Is there a complete gap above band 1 of a face-centred cubic lattice with space group F4̄3m?

An atom in the infinite continuum has H = −∇² + V with

V = 6 sin x sin y sin z + 2.5 (cos 3x cos y cos z + cyclic).

Lengths are in units of a/2π and energies of (2πħ/a)²/2m, for a cube of side a. Reciprocal vectors G = (h, j, l) have integer entries that are all even or all odd, and |G|² = h² + j² + l². Bound Δ = min E₂(k) − max E₁(k), over the whole Brillouin zone of the primitive cell. “+ cyclic” adds the two images, under x → y → z → x, of all the terms before it in its sum.

Bounds are rounded outwards (lower ones down, upper ones up), and squared distances are rounded up. Percentages and bounds on Δ come from the printed numbers, unless marked “before rounding” or “by slope”.

Term by term V ≥ −(6×1 + 2.5×3) = −13.5, and subdividing the cell proves V ≥ v = −7.51. Treated as separate oscillators (uncertified), the wells give Δ ≈ 1.6.

well at (in units of π) | per primitive cell | V | curvatures κ | quanta √(2κ) | lowest level
(0, 0, 1) | 1 | −7.50 | 27.5, 27.5, 27.5 | 7.42, 7.42, 7.42 | 3.63
(1/2, 1/2, 3/2) | 1 | −6.00 | 6.00, 6.00, 6.00 | 3.46, 3.46, 3.46 | −0.81
(0.34, 0.34, 1.66) | 4 | −5.77 | 3.28, 13.9, 13.9 | 2.56, 5.27, 5.27 | 0.78

Symmetry and time reversal leave 1/48 of the zone, a polyhedron with corners Γ = (0, 0, 0), L = (1/2, 1/2, 1/2), X = (1, 0, 0), U = (1, 1/4, 1/4), K = (3/4, 3/4, 0) and W = (1, 1/2, 0), where |k|² ≤ 5/4. Plane waves up to a cutoff give upper bounds. On the rest H(k) ≥ d(G) = (|G| − |k|max)² − 7.51. If every d exceeds 1.1, subtracting Σ V|G⟩⟨G|V/(d − 1.1) over them (Schur) gives a lower matrix, whose levels below 1.1 are lower bounds at every k. Where a coarse search puts the edges, the two matrices give:

G² up to | waves | least d | E₁ at W | E₂ at X
8 | 27 | (√11 − 1.12)² − 7.51 ≈ −2.7 | ≤ −1.20, no lower bound | ≤ 0.72, no lower bound
16 | 65 | (√19 − 1.12)² − 7.51 ≈ 3.0 | [−1.79, −1.45] | [−0.15, 0.25]
27 | 169 | (√32 − 1.12)² − 7.51 ≈ 13.1 | [−1.5060, −1.5024] | [0.1840, 0.1913]
40 | 283 | (√43 − 1.12)² − 7.51 ≈ 22.1 | [−1.50450, −1.50406] | [0.1871, 0.1883]

With 283 waves, the symmetry points and corners show that Δ ≤ 0.19 + 1.51 = 1.7:

k | levels for V = 0 | E₁ | E₂
Γ | 0, 3 (×8) | [−1.70, −1.69] | [1.02, 1.03]
L | 3/4 (×2) | [−1.56, −1.55] | [0.22, 0.23]
X | 1 (×2) | [−1.51, −1.50] | [0.18, 0.19]
W | 5/4 (×4) | [−1.51, −1.50] | [0.38, 0.39]
U | 9/8 (×3) | [−1.51, −1.50] | [0.29, 0.30]

In between, use that H(k) − |k|² is affine in k. Cut the domain into eight cells and freeze the lowest state of each centre. Its energy is at least E₁ and convex in k, so the corners prove E₁ ≤ −1.26:

corners (worst 6 cells) | top Ritz value there
Γ, X, U, (1/2, 1/4, 0) | −1.33, −1.30, −1.26, −1.56
Γ, L, (1/2, 1/8, 1/8), (1/2, 1/4, 0) | −1.53, −1.31, −1.58, −1.56
Γ, L, (3/8, 3/8, 0), (1/2, 1/4, 0) | −1.53, −1.31, −1.58, −1.56
(1/2, 1/8, 1/8), L, U, (1/2, 1/4, 0) | −1.54, −1.41, −1.33, −1.52
(3/8, 3/8, 0), L, K, (1/2, 1/4, 0) | −1.54, −1.41, −1.34, −1.52
(1/2, 1/4, 0), L, K, W | −1.45, −1.38, −1.42, −1.37

For E₂, cut the domain afresh, and in each cell add to the lower matrix a large multiple of the projector on the centre's lowest state. That has rank one, so the least eigenvalue μ is still at most E₂. For any point c, μ − |k − c|² is concave in k, so its least value at the corners bounds the whole cell. With rounded entries this gives E₂ ≥ 0.05, as the worst cell keeps the better bound that the same test gave on a larger cell, from which it was cut:

corners (worst 6 cells) | μ there | c | squared distance to c | least difference | bound kept from a larger cell
Γ, X, U, (1/2, 1/4, 0) | 0.85, 0.02, 0.10, 0.44 | (0.92, 0.04, 0.04) | 0.85, 0.01, 0.10, 0.23 | 0.00 | 0.05 on Γ, X, U, W
(1/2, 1/8, 1/8), L, U, (1/2, 1/4, 0) | 0.42, 0.16, 0.14, 0.42 | (0.76, 0.37, 0.37) | 0.19, 0.11, 0.09, 0.22 | 0.05 | –
Γ, L, K, (1/2, 1/4, 0) | 0.90, 0.10, 0.23, 0.45 | (0.58, 0.58, 0.34) | 0.79, 0.04, 0.18, 0.24 | 0.05 | –
(1/2, 1/4, 0), L, U, W | 0.35, 0.20, 0.22, 0.29 | (0.74, 0.44, 0.33) | 0.21, 0.10, 0.12, 0.19 | 0.10 | –
(1/4, 1/4, 1/4), L, (1/2, 1/8, 1/8), (1/2, 1/4, 0) | 0.51, 0.10, 0.46, 0.45 | L | 0.19, 0, 0.29, 0.32 | 0.10 | –
(1/2, 1/4, 0), L, K, W | 0.35, 0.20, 0.27, 0.28 | (0.71, 0.5, 0.29) | 0.20, 0.09, 0.15, 0.17 | 0.11 | –

Conversely, E₁ ≥ −1.5045 at W and E₂ ≤ 0.1883 at X, so Δ ≤ 1.6928. The slack is the distance to that, as a share of its size. Now bisect the worst cell repeatedly, each half keeping its parent's bound if that is better. Here the corner values and distances aren't rounded. For comparison, the last column uses only that √(E + 7.51) has slope at most 1 in k, with at least as many cells.

cells | max E₁ ≤ | min E₂ ≥ | Δ ≥ | slack | time | Δ ≥, by slope
3 + 3 | −1.10 | 0.04 | 1.14 | 33% | 0.6 s | −6.31
8 + 8 | −1.26 | 0.05 | 1.31 | 23% | 2.2 s | −4.20
40 + 40 | −1.423 | 0.173 | 1.596 | 5.7% | 9.6 s | −1.40
200 + 200 | −1.491 | 0.187 | 1.678 | 0.87% | 54 s | 0.12
800 + 200 | −1.5024 | 0.1871 | 1.6895 | 0.19% | 80 s | 0.78

So 1.6895 ≤ Δ ≤ 1.6928, and the gap is complete. Before rounding, the cutoff's uncertainty in the two levels behind the upper bound makes up 48% of this interval. Discarding the cells whose bounds rule them out puts the minimum within 0.07 of X, up to symmetry. The oscillator estimate is about 0.95 times the gap.

The same proof at other depths gives:

V scaled by | max E₁ | min E₂ | Δ
0.25 | [0.77, 0.78] | [0.84, 0.85] | [0.06, 0.08]
0.5 | [0.12, 0.14] | [0.77, 0.78] | [0.63, 0.66]
0.75 | [−0.65, −0.63] | [0.54, 0.55] | [1.17, 1.20]
1 | [−1.5045, −1.5024] | [0.1871, 0.1883] | [1.6895, 1.6928]